Boundary terms in a cluster bound for the Hubbard model on the chain of edge-sharing hexagons at n = 3/4

Spin-½ electrons move on an infinite one-dimensional lattice with sites A, B, C and D in each cell. Each cell's bonds, with the far end's cell offset in brackets, are of two types:
  α (legs): A–B, C–D, B–A(1), D–C(1)
  β (rungs): A–C
Coordination numbers are 3 for A and C, and 2 for B and D.

  H = −Σ_bonds t T_ij + Σ_sites U d_i,

with T_ij = Σ_σ (c†_iσ c_jσ + h.c.), n_i = n_i↑ + n_i↓ and d_i = n_i↑ n_i↓. Here t = 1 and U = 4. There are n = 3/4 electrons per site, or 3 per cell, and e is the ground-state energy per site.

Take the cluster A0 B0 C0 D0 A1, with sites numbered 1 to 5 in that order. Sites are named by position, so B1 is site B of cell 1. Which equalities between the means of equivalent operators raise its lower bound on e most, once the weights of H's own terms are optimized?

Bounds are rounded outwards (lower ones down, upper ones up). Gaps and percentages come from the printed numbers.

Averaging a ground state over the lattice's symmetries keeps its energy and gives equivalent terms equal means. The equivalent sites are A ~ C and B ~ D. So if a cluster operator h has the same total coefficient, for each type of term, as one cell of H − μ Σ n_i, then 4e − 3μ = ⟨h⟩, which is at least the lowest level λ of h over all sectors of particle number and Sᶻ. Each bound has its own best μ, and a cluster's means refer to a mixture of the lowest states of h with the right density. The cluster has the bonds α 12 25 34, β 13. Equal weights give
  h = −(4/3)(T_12 + T_25 + T_34) − T_13 + (8/3)(d_1 + d_3 + d_5) + 4(d_2 + d_4) − μ[(2/3)(n_1 + n_3 + n_5) + (n_2 + n_4)],
and e ≥ −1.2258 at μ ≈ −0.36. The largest sector has 100 states. Some of the means that should agree are (uncertified)
  d_1 0.068, d_3 0.126, d_5 0.060;
  d_2 0.083, d_4 0.038;
  T_12 1.112, T_25 1.326, T_34 1.370;
  n_1 0.696, n_3 0.875, n_5 0.741;
  n_2 0.771, n_4 0.687.
The optimized weights, at μ = 0.07, round to
  h = −2.22 T_12 − 1.47 T_25 − 0.31 T_34 − T_13 + 4.82 d_1 + 1.46 d_3 + 1.72 d_5 + 7.53 d_2 + 0.47 d_4 − 0.25 n_1 + 0.13 n_3 − 0.02 n_5 − 0.27 n_2 + 0.13 n_4.
With 0, 1, 2, … electrons the lowest levels are about 0.00, −3.01, −4.67, −4.915, −4.916, −4.41, −3.68, −1.73, 0.57, 6.66, 15.44. The proved minimum gives e ≥ [−4.9156 + 0.07 × 3]/4 = −1.1764.

Upper bounds come from trial states. Uncorrelated sites, filled at random so as to minimize just the on-site terms, have energy 0. A Hartree–Fock state in a doubled cell (local spins up to 0.26, hardly any net spin, densities that differ by up to 0.07 on equivalent sites) gives e ≤ −0.7545. Matrix-product states of bond dimension 16, 40 and 100 give e ≤ −0.8602, −0.8865 and −0.8949. A gap is the distance from a lower bound to −0.8949, relative to the energy 0.8949 gained over the uncorrelated sites.

If operators F and G are equivalent in the lattice, a multiple of F − G may be added to h, and the best one forces ⟨F⟩ = ⟨G⟩. We write S_i for the spin at i, X_ij = Σ_σ (c†_iσ c_jσ + h.c.) n_i,−σ, Y_ij = Σ_σ (c†_iσ c_jσ + h.c.)(n_i,−σ − n_j,−σ)², S_ij = ½ c†_i σ c_j + h.c. (σ being the Pauli matrices) and R_kij = c†_k↑ c†_k↓ (c_i↓ c_j↑ + c_j↓ c_i↑) + h.c. For the five types of operator whose means disagree most, among simple ones on up to three orbitals, imposing just the most violated relation gives
  T_14 − T_45, with mean 1.207: e ≥ −1.1073;
  n_5 T_14 − n_1 T_45, with mean 1.111: e ≥ −1.1116;
  n_2 T_14 − n_2 T_45, with mean 0.930: e ≥ −1.1101;
  n_5 T_23 − n_3 T_45, with mean 0.880: e ≥ −1.1205;
  Y_14 − Y_45, with mean 0.602: e ≥ −1.1204.
Each step below makes such trials and keeps the best, reoptimizing all coefficients. An arrow is a translation, and ~ another symmetry.
step | F | G | their sites | ⟨F⟩, ⟨G⟩ before | both after | lower bound | its rise as a share of the starting gap
1 | T_14 | T_45 | A0 D0 ~ D0 A1 | 0.416, −0.791 | 0.037 | −1.1073 | 25%
2 | X_41 | X_45 | D0 A0 ~ D0 A1 | 0.099, −0.043 | 0.036 | −1.0994 | 2.8%
3 | n_4 T_23 | n_2 T_45 | D0 B0 C0 ~ B0 D0 A1 | 0.237, 0.064 | 0.130 | −1.0951 | 1.5%
4 | n_5 S_3·S_4 | n_3 S_2·S_5 | A1 C0 D0 ~ C0 B0 A1 | −0.124, −0.158 | −0.146 | −1.0938 | 0.5%
5 | X_32 | X_54 | C0 B0 ~ A1 D0 | 0.089, 0.044 | 0.074 | −1.0928 | 0.4%
6 | X_21 | X_43 | B0 A0 ~ D0 C0 | 0.382, 0.353 | 0.379 | −1.0920 | 0.3%
7 | S_3·S_14 | S_1·S_23 | C0 A0 D0 ~ A0 B0 C0 | −0.152, −0.187 | −0.180 | −1.0905 | 0.5%
8 | n_1 T_24 | n_5 T_24 | A0 B0 D0 ~ A1 B0 D0 | −0.088, −0.114 | −0.100 | −1.0901 | 0.1%
9 | n_2 T_13 | n_4 T_13 | B0 A0 C0 ~ D0 A0 C0 | 0.492, 0.459 | 0.477 | −1.0895 | 0.2%
10 | X_35 | X_53 | C0 A1 ~ A1 C0 | 0.067, 0.038 | 0.052 | −1.0889 | 0.2%
11 | R_425 | R_412 | D0 B0 A1 ~ D0 A0 B0 | 0.005, −0.020 | −0.007 | −1.0884 | 0.2%
12 | S_5·S_24 | S_3·S_24 | A1 B0 D0 ~ C0 B0 D0 | −0.031, −0.052 | −0.046 | −1.0880 | 0.1%
13 | S_4·S_13 | S_2·S_13 | D0 A0 C0 ~ B0 A0 C0 | −0.040, −0.072 | −0.068 | −1.0876 | 0.1%
14 | Y_45 | Y_14 | D0 A1 ~ A0 D0 | 0.081, 0.064 | 0.068 | −1.0873 | 0.1%
15 | S_5·S_23 | S_3·S_45 | A1 B0 C0 ~ C0 D0 A1 | −0.014, −0.032 | −0.018 | −1.0870 | 0.1%

At step 2 the largest mismatch, 0.204 between T_23 and T_14, would have gained 0.0046, against 0.0079 for the one kept.

Optimizing the weights of H's terms imposes 8 relations and gives −1.1764. Whole families, with P_ij = c†_i↑ c†_i↓ c_j↓ c_j↑ + h.c., add to that:
family | more relations | lower bound | share of that gap closed
+ n_k T_ij | 14 | −1.0967 | 28%
+ S_k·S_ij | 14 | −1.1020 | 26%
+ T_ij | 2 | −1.1027 | 26%
+ X_ij | 12 | −1.1032 | 26%
+ R_kij | 14 | −1.1100 | 24%
+ d_k T_ij | 14 | −1.1175 | 21%
+ Y_ij | 4 | −1.1196 | 20%
+ n_k S_i·S_j | 14 | −1.1492 | 10%
+ S_i·S_j | 4 | −1.1595 | 6.0%
+ d_k S_i·S_j | 14 | −1.1702 | 2.2%
+ n_i d_j | 12 | −1.1723 | 1.5%
+ P_ij | 4 | −1.1736 | 1.0%
+ n_i n_j | 4 | −1.1750 | 0.5%
+ n_k n_i n_j | 4 | −1.1751 | 0.5%
+ d_i d_j | 4 | −1.1760 | 0.1%
+ the families on up to two orbitals together | 46 | −1.0864 | 32%
+ the families on up to three orbitals together | 134 | −1.0792 | 35%
The first eight families' largest mismatches at the optimized weights are n_5 T_14 0.454 against n_1 T_45 −0.657; S_4·S_35 0.322 against S_2·S_35 −0.093; T_14 0.416 against T_45 −0.791; X_41 0.140 against X_45 −0.271; R_124 0.090 against R_524 −0.208; d_5 T_14 0.067 against d_1 T_45 −0.075; Y_14 0.186 against Y_45 −0.416; n_4 S_2·S_3 −0.018 against n_2 S_4·S_5 −0.086.
The last row took 5 s from a warm start, and the 15 chosen relations reach 92% of its gain over their starting point.

The gap 0.1843 of the best bound splits among the terms of H by the difference of their uncertified means:
term | coefficient per site | mean in the bound | in the best trial state | part of the gap
d_i on A and C | 2 | 0.0648 | 0.0793 | 0.0290
d_i on B and D | 2 | 0.0680 | 0.0394 | −0.0572
T_ij on α bonds | −1 | 1.2058 | 0.9120 | 0.2938
T_ij on β bonds | −0.25 | 0.5557 | 0.8812 | −0.0814
These approximate parts add up to 0.1842.

Result: −1.0792 ≤ e ≤ −0.8949, a gap of 21%. The lower bound comes from adding the families on up to three orbitals together, by a separate certificate that is not shown. The best mean-field energy found, −0.7545, is too high by 0.1404 to 0.3247.